Laser alignment of iodoamine at 50 GW/cm²

Treat iodoamine (SMILES NI) as a rigid rotor with polarizabilities 8.52, 6.21 and 6.2 Å³ along its principal axes of inertia a, b and c (B3LYP/def2-TZVPPD), in a linearly polarized, nonresonant laser. With no angular momentum about the polarization, a state is a function of the polarization's direction n = (x, y, z) in that frame. In GHz, with L = −i n×∇ on the unit sphere, rounded rotational constants, a coupling of 0.3163 per Å³·GW/cm² and an isotropic shift dropped,

H = 271.7 L_x² + 7.823 L_y² + 7.73 L_z² − 36.7x² − 0.2y².

Ignoring nuclear spin, bound the ground level E, the distance δ to the lowest level that is odd under n → −n, and the alignment ⟨x²⟩. All claims are about this model, not about experiment.

Bounds, including derived ones, are rounded outwards (lower ones down, upper ones up). Percentages come from the printed numbers.

Write X = x², Y = y² and Z = z², so that X + Y + Z = 1. Since ‖(iL_x − w·yz)ψ‖² ≥ 0, L_x² ≥ w(Z − Y) − w²YZ for any real w, and cyclically for the other axes. The choices w = (9×10⁻⁵, 1.47, −1.47009) give

271.7 L_x² ≥ 0.024453(Z − Y) − 2.20077×10⁻⁶ YZ,
7.823 L_y² ≥ 11.49981(X − Z) − 16.9047207ZX,
7.73 L_z² ≥ −11.3637957(Y − X) − 16.705802420613XY,

so H ≥ U ≈ −13.836X − 11.588Y − 11.475Z − 2×10⁻⁶ YZ − 16.905ZX − 16.706XY. A quadratic on a triangle is lowest at a corner, or at a stationary point of an edge or of the inside. The corners give −13.836, −11.588 and −11.475, and the stationary points −16.964 at (0.57, 0, 0.43), −16.964 at (0.567, 0.433, 0) and −16.964 at (0.568, 0.393, 0.04). Hence E ≥ −16.97, where the potential alone gives −36.7.

The table shows what each square is worth, with the other w's optimized again. If the w's add to zero, U is the local energy of the exponential of a quadratic form, as in Barta's method. Slack is the distance to the best upper bound below, −15.138390, relative to the zero-point energy 21.6.

choice | bound | slack
all three free | −16.97 | 8.5%
sum zero: (9×10⁻⁵, 1.47, −1.47009) | −16.97 | 8.5%
without 271.7 L_x² | −16.97 | 8.5%
without 7.823 L_y² | −21.01 | 27%
without 7.73 L_z² | −20.97 | 27%

Here the third free parameter gains almost nothing over Barta's form.

From above, a constant has energy −36.9/3, so E ≤ −12.30, too high by 13% of the zero-point energy. To converge, keep the spherical harmonics of one parity up to degree J (Ritz's upper bound), and among the rest replace the potential by −36.7. That lowers H and leaves only degree J + 2 coupled, while higher degrees lie above 7.73(J + 4)(J + 5) − 36.7.

J (even, odd) | E | odd level | δ | time
0, 1 | [−16.8, −12.3] | [−8.0, −6.5] | [4.3, 10.3] | 10 ms
2, 3 | [−15.144, −15.102] | [−7.6311, −7.6253] | [7.470, 7.519] | 10 ms
4, 5 | [−15.138458, −15.138390] | [−7.6305443, −7.6305393] | [7.50784, 7.50792] | 20 ms

This passes the three squares at J = 0. Without the laser δ would be 15.553, so it is now 0.48 of that. E is concave in the coefficient 36.7 of −x², with slope −⟨x²⟩. It is at least −14.94175 at 36.3 and −15.33589 at 37.1, and at most −15.13839 midway. So (−14.94175 + 15.13839)/0.4 ≤ ⟨x²⟩ ≤ (−15.13839 + 15.33589)/0.4, and the a axis of iodoamine has 0.4916 ≤ ⟨x²⟩ ≤ 0.4938. The last Ritz state has means (0.493, 0.254, 0.254) for (X, Y, Z), uncertified.

Gaps and ratios use the printed bounds unless stated. Intermediate decimals and uncertified values are each rounded from full precision.